He₂³⁺ at a bond length of 1.5, lowest πg state: bounding the mean square of z from both sides by a moment bootstrap

An electron moves around two fixed nuclei on the z axis: A, of charge 2, at z = −0.75, and B, of charge 2, at z = 0.75. Its distances are a from A and b from B. E is the lowest level with angular momentum 1 about the z axis that is odd in z. In atomic units, without the constant Coulomb energy between A and B,
  H = −∇²/2 + V, with V = −2/a − 2/b.
Take it as known from a trial state that E ≤ −0.918742. The trial state's other means are not bounds, however. The task is to bound the mean square of z in the exact state, without a basis set.

Use the prolate spheroidal coordinates λ = 2(a + b)/3 and μ = 2(a − b)/3, and let p = λ² − μ², so that λ ≥ 1, −1 ≤ μ ≤ 1 and V = −16λ/(3p). The lowest state is unique and has no nodes beyond those that its symmetry forces, so it is χ times a function of λ and μ that is even in μ, where χ = (x + iy)z. As ∇²χ = 0, ∇²(χf) = χΔf, where Δf = ∇²f + 2∇χ·∇f/χ. Then
  |∇λ|² = 16(λ² − 1)/(9p), |∇μ|² = 16(1 − μ²)/(9p), ∇λ·∇μ = 0, Δλ = 32λ/(3p) − 32/(9λp), Δμ = 32/(9μp) − 32μ/(3p).
The quantity to bound is the mean of O = 9λ²μ²/16. In the trial state, which comes from a large variational calculation, this mean is about 3.35 (computed).

Let ψ be the lowest state, ⟨X⟩ the mean of X with weight |ψ|², and g = ∇ ln(ψ/χ). For any function f, ⟨f(H − E)⟩ = 0, which after integrating by parts reads
  ⟨f|g|²/2 + f(V − E) − Δf/4⟩ = 0.
For any vector field Y, integrating by parts gives
  ⟨Y·g + div Y/2⟩ = 0,
where div includes the weight |χ|², so that div(h∇v) = ∇h·∇v + hΔv. Here Y and ∇f must stay bounded near the charges, have no jumps, and grow at most like a power, so that no boundary term is left. The bootstrap keeps a few of these identities, forgets that they come from a wave function, and allows any probability distribution of the configuration and of g that satisfies them. The bound is the most extreme mean of any allowed distribution. An identity that this distribution already satisfies can't improve it alone. One that it violates may not either, if other distributions tie with it. To prove a bound, add the identities with multipliers, so that f and Y become sums. Completing the square in g gives
  ⟨f(V − E) − Δf/4 + div Y/2 − |Y|²/(2f)⟩ ≤ 0, provided that f ≥ 0.
As f ≥ 0, this stays true with E raised to −0.918742. Call the function in these brackets U. Then if O + U ≥ C everywhere, ⟨O⟩ ≥ C, and if O − U ≤ C everywhere, ⟨O⟩ ≤ C. “Proved” means that this was verified rigorously for all configurations by Bernstein subdivision. Proved bounds are rounded outwards. Limits are for ε → 0⁺, and a vanishing probability can still add to a mean that is large there. The distributions are rounded, so they meet even the kept identities only to within about 3% of their terms.

Each round scans a list of 26 simple identities for single additions, taking each f with its matching Y. It also looks for groups, by adding all the identities up to some degree and, if they gain, dropping the least useful in turn. It sets aside additions that gain too little, are numerically doubtful, or would bring more than 6 new identities or 14 in all. Of the rest it keeps the one with the largest estimate of ln(old gap/new gap)/(n + 1), even if another has a better bound. Here n is the number of identities added, and the gap is to the trial state's mean of O. Any other additions shown are picked afterwards, and only if their bounds are worse and don't nearly tie. The tests on the distributions also come afterwards, and play no part in the choice.

First the lower bound. Start with (1) and (2):
  (1) f = 1: ⟨|g|²⟩/2 − 16⟨λ/p⟩/3 − E = 0.
  (2) Y = ∇λ: ⟨∇λ·g⟩ + 16⟨λ/p⟩/3 − 16⟨1/(λp)⟩/9 = 0.
These alone give nothing beyond the range of O itself (computed).

Round 1. Some of the candidate identities:
  (3) f = λ: ⟨λ|g|²⟩/2 + 8⟨1/(λp)⟩/9 − 8⟨λ/p⟩/3 − 16⟨λ²/p⟩/3 − E⟨λ⟩ = 0.
  (4) Y = μ²∇λ: ⟨μ²∇λ·g⟩ + 16⟨λμ²/p⟩/3 − 16⟨μ²/(λp)⟩/9 = 0.
  (5) Y = λμ∇μ: ⟨λμ∇μ·g⟩ + 8⟨λ/p⟩/3 − 56⟨λμ²/p⟩/9 = 0.
  (6) Y = λ∇λ: ⟨λ∇λ·g⟩ + 56⟨λ²/p⟩/9 − 8⟨1/p⟩/3 = 0.
  (7) Y = μ∇μ: ⟨μ∇μ·g⟩ + 8⟨1/p⟩/3 − 56⟨μ²/p⟩/9 = 0.
  (8) f = μ²: ⟨μ²|g|²⟩/2 − 8⟨1/p⟩/3 + 56⟨μ²/p⟩/9 − 16⟨λμ²/p⟩/3 − E⟨μ²⟩ = 0.
Adding identities to those kept so far would give (computed):
  (3), (4) and (5): ⟨O⟩ ≥ 0.9
  (3) and (6): no gain (meaning under about 1% of what is left to gain)
  (7): no gain
  (4) and (8): ⟨O⟩ ≥ 0.4
Keep (3), (4) and (5). Leaving one of them out would give, for example (computed):
  (3) and (4) alone: no gain
  (3) and (5) alone: ⟨O⟩ ≥ 0.1
With f = 4.5 + 0.2λ and Y = (5.4 + 3μ²)∇λ + 1.1λμ∇μ, ⟨O⟩ ≥ 0.8 is proved.

Round 2. Some of the candidate identities:
  (9) f = λ²: ⟨λ²|g|²⟩/2 + 8⟨1/p⟩/3 − 56⟨λ²/p⟩/9 − 16⟨λ³/p⟩/3 − E⟨λ²⟩ = 0.
  (10) f = λμ²: ⟨λμ²|g|²⟩/2 − 8⟨λ/p⟩/3 + 8⟨μ²/(λp)⟩/9 + 32⟨λμ²/p⟩/9 − 16⟨λ²μ²/p⟩/3 − E⟨λμ²⟩ = 0.
  (11) Y = λ²μ∇μ: ⟨λ²μ∇μ·g⟩ + 8⟨λ²/p⟩/3 − 56⟨λ²μ²/p⟩/9 = 0.
  (12) f = λ³: ⟨λ³|g|²⟩/2 + 16⟨λ/p⟩/3 − 32⟨λ³/p⟩/3 − 16⟨λ⁴/p⟩/3 − E⟨λ³⟩ = 0.
  (13) Y = λ²∇λ: ⟨λ²∇λ·g⟩ + 64⟨λ³/p⟩/9 − 32⟨λ/p⟩/9 = 0.
  (14) Y = λμ²∇λ: ⟨λμ²∇λ·g⟩ + 56⟨λ²μ²/p⟩/9 − 8⟨μ²/p⟩/3 = 0.
Adding identities to those kept so far would give (computed):
  (6): no gain
  (9), (10), (11) and (12): ⟨O⟩ ≥ 2.49
  (9) and (13): no gain
  (14): ⟨O⟩ ≥ 0.96
  (7): no gain
Keep (9), (10), (11) and (12). Leaving one of them out would give, for example (computed):
  (9), (10) and (12) alone: ⟨O⟩ ≥ 1.85
  (9), (10) and (11) alone: ⟨O⟩ ≥ 1.72
With f = 10.55 + 9.7λ − 2.1λ² + 0.16λ³ − 2λμ² and Y = (29.9 − 7.3μ²)∇λ + (3λ²μ − 8.9λμ)∇μ, ⟨O⟩ ≥ 2.46 is proved.
The allowed distribution with the smallest ⟨O⟩ is about this one (computed), which no wave function has:
  probability 0.59 at λ = 2.4, μ = 0.52 (1.4 from B), with g = −1.23∇λ + 0.094∇μ
  probability 0.14 at λ = 3, μ = 1 (on the axis, 1.5 from B), with g = −1.19∇λ − 0.016∇μ
  probability 0.13 at λ = 5.3, μ = 0 (in the midplane), with g = −1.12∇λ
  probability 0.12 at λ = 4.63, μ = 0.87 (2.8 from B), with g = −1.26∇λ − 1.04∇μ
  probability 0.013 at λ = 4.2, μ = 1 (on the axis, 2.4 from B), with g = −1.28∇λ − 0.878∇μ
  probability 0.007 at λ = 1, μ = 0.88 (between A and B, 0.090 from B), with g = −1.45∇λ + 0.31∇μ

Round 3. Some of the candidate identities, tested on this distribution with E = −0.918742:
  (13) as above.
    Here the left side is −22.3 + 23.6 − 1.4 ≈ −0.1.
  (6) as above.
    Here the left side is −6.25 + 6.69 − 0.45 ≈ −0.01.
  (15) Y = λ³∇λ: ⟨λ³∇λ·g⟩ + 8⟨λ⁴/p⟩ − 40⟨λ²/p⟩/9 = 0.
    Here the left side is −89.2 + 92.6 − 4.8 ≈ −1.4.
  (7) as above.
    Here the left side is 0.008 + 0.446 − 0.471 ≈ −0.017.
Adding identities to those kept so far would give (computed):
  (13): ⟨O⟩ ≥ 2.61
  (6), (13) and (15): ⟨O⟩ ≥ 2.88
  (7): ⟨O⟩ ≥ 2.51
  (6): ⟨O⟩ ≥ 2.58
Keep (6), (13) and (15). Leaving one of them out would give, for example (computed):
  (6) and (13) alone: ⟨O⟩ ≥ 2.61
  (6) and (15) alone: ⟨O⟩ ≥ 2.59
With f = −7.16 + 49.81λ − 13.24λ² + 1.03λ³ − 2.5λμ² and Y = (38.3 + 28λ − 10λ² − 9.7μ² + 0.9λ³)∇λ + (3.8λ²μ − 12.9λμ)∇μ, ⟨O⟩ ≥ 2.86 is proved.
One more round was tried, but did not end in a better proved bound.

Now the upper bound. Start with (1) and (2).
No bound is found with these alone, so the search first adds (16) and (17):
  (16) f = λ²μ²: ⟨λ²μ²|g|²⟩/2 − 8⟨λ²/p⟩/3 + 8⟨μ²/p⟩/3 − 16⟨λ³μ²/p⟩/3 − E⟨λ²μ²⟩ = 0.
  (17) Y = λ²μ²∇λ: ⟨λ²μ²∇λ·g⟩ + 64⟨λ³μ²/p⟩/9 − 32⟨λμ²/p⟩/9 = 0.
With f = 0.69 + 1.11λ²μ² and Y = (2 + 0.7λ²μ²)∇λ, ⟨O⟩ ≤ 7.5 is proved.

Round 1. Adding identities to those kept so far would give (computed):
  (4): ⟨O⟩ ≤ 3.9
  (9) and (13): ⟨O⟩ ≤ 4.3
  (3) and (6): ⟨O⟩ ≤ 4.4
  (7): ⟨O⟩ ≤ 4.6
Keep (4). With f = 1.47λ²μ² and Y = (1.5μ² + 1.14λ²μ²)∇λ, ⟨O⟩ ≤ 3.92 is proved.

Round 2. Adding identities to those kept so far would give (computed):
  (8): ⟨O⟩ ≤ 3.83
  (3) and (6): ⟨O⟩ ≤ 3.83
  (3), (5), (6) and (8): ⟨O⟩ ≤ 3.64
Keep (3), (5), (6) and (8). Leaving one of them out would give, for example (computed):
  (3), (5) and (6) alone: ⟨O⟩ ≤ 3.83
  (3), (6) and (8) alone: ⟨O⟩ ≤ 3.74
With f = 0.8 + 2.951λ − 2.7μ² + 1.51λ²μ² and Y = (2.1 + 3λ + 0.9μ² + 1.18λ²μ²)∇λ − λμ∇μ, ⟨O⟩ ≤ 3.66 is proved.
The allowed distribution with the largest ⟨O⟩ is about this one (computed), which no wave function has:
  probability 0.588 at λ = 2.9, μ = 0 (in the midplane), with g = −1.15∇λ
  probability 0.39 at λ = 3.8, μ = 1 (on the axis, 2.1 from B), with g = −1.01∇λ + 0.12∇μ
  probability 0.016 at λ = 1.23, μ = 1 (on the axis, 0.17 from B), with g = −2.11∇λ + 0.31∇μ
  probability 0.006 at λ = 1, μ = 0.73 (between A and B, 0.20 from B), with g = −1.99∇λ + 0.23∇μ
  probability 0.76ε² at λ = 1/ε + 1, μ = 1 (far away, on the axis, on the side of B), with g = −0.781∇λ
  probability 0.25ε at λ = 1/ε + 1, μ = 0 (far away, in the midplane), with g = −1.02∇λ

Round 3. Some of the candidate identities, tested on this distribution with E = −0.918742:
  (7) as above.
    Here the left side is 0.002 + 0.381 − 0.417 ≈ −0.034.
  (9) as above.
    Here the left side tends to +∞.
  (13) as above.
    Here the left side tends to −∞.
  (18) Y = λμ³∇μ: ⟨λμ³∇μ·g⟩ + 40⟨λμ²/p⟩/9 − 8⟨λμ⁴/p⟩ = 0.
    Here the left side is 0.0010 + 0.69 − 1.22 ≈ −0.53.
  (14) as above.
    Here the left side is −2.73 + 2.94 − 0.18 ≈ 0.03.
Adding identities to those kept so far would give (computed):
  (7): ⟨O⟩ ≤ 3.613
  (9) and (13): ⟨O⟩ ≤ 3.622
  (18): ⟨O⟩ ≤ 3.538
  (14): ⟨O⟩ ≤ 3.634
Keep (18). With f = 0.92 + 1.97λ − 2.5μ² + 1.491λ²μ² and Y = (1.7 + 2λ + 0.7μ² + 1.163λ²μ²)∇λ + (−0.7λμ − 0.3λμ³)∇μ, ⟨O⟩ ≤ 3.545 is proved.
The allowed distribution with the largest ⟨O⟩ is about this one (computed), which no wave function has:
  probability 0.698 at λ = 2.77, μ = 0.62 (1.6 from B), with g = −1.11∇λ + 0.14∇μ
  probability 0.18 at λ = 4.2, μ = 1 (on the axis, 2.4 from B), with g = −0.949∇λ + 0.13∇μ
  probability 0.11 at λ = 5, μ = 0 (in the midplane), with g = −1.09∇λ
  probability 0.012 at λ = 1, μ = 0.7 (between A and B, 0.23 from B), with g = −1.93∇λ + 0.25∇μ
  probability 1.1ε² at λ = 1/ε + 1, μ = 1 (far away, on the axis, on the side of B), with g = −0.78∇λ
  probability 0.21ε at λ = 1/ε + 1, μ = 0 (far away, in the midplane), with g = −1.02∇λ

Round 4. Some of the candidate identities, tested on this distribution with E = −0.918742:
  (14) as above.
    Here the left side is −2.62 + 3.02 − 0.16 ≈ 0.24.
  (12) as above.
    Here the left side tends to +∞.
  (15) as above.
    Here the left side tends to −∞.
  (7) as above.
    Here the left side is 0.013 + 0.359 − 0.368 ≈ 0.004.
  (10) as above.
    Here the left side is 1.35 − 0.95 + 0.02 + 0.57 − 2.59 + 1.38 ≈ −0.22.
  (11) as above.
    Here the left side is 0.07 + 2.82 − 3.02 ≈ −0.13.
Adding identities to those kept so far would give (computed):
  (12) and (15): ⟨O⟩ ≤ 3.458
  (7): no gain
  (10) and (14): ⟨O⟩ ≤ 3.449
  (11): ⟨O⟩ ≤ 3.490
Keep (10) and (14). Leaving one of them out would give, for example (computed):
  (14) alone: ⟨O⟩ ≤ 3.479
  (10) alone: ⟨O⟩ ≤ 3.463
With f = −0.72 + 1.36λ + μ² − 3λμ² + 2.161λ²μ² and Y = (−0.6 + 1.3λ + 1.7μ² − 1.6λμ² + 1.83λ²μ²)∇λ − 0.5λμ³∇μ, ⟨O⟩ ≤ 3.453 is proved.

Together, 2.86 ≤ ⟨O⟩ ≤ 3.453.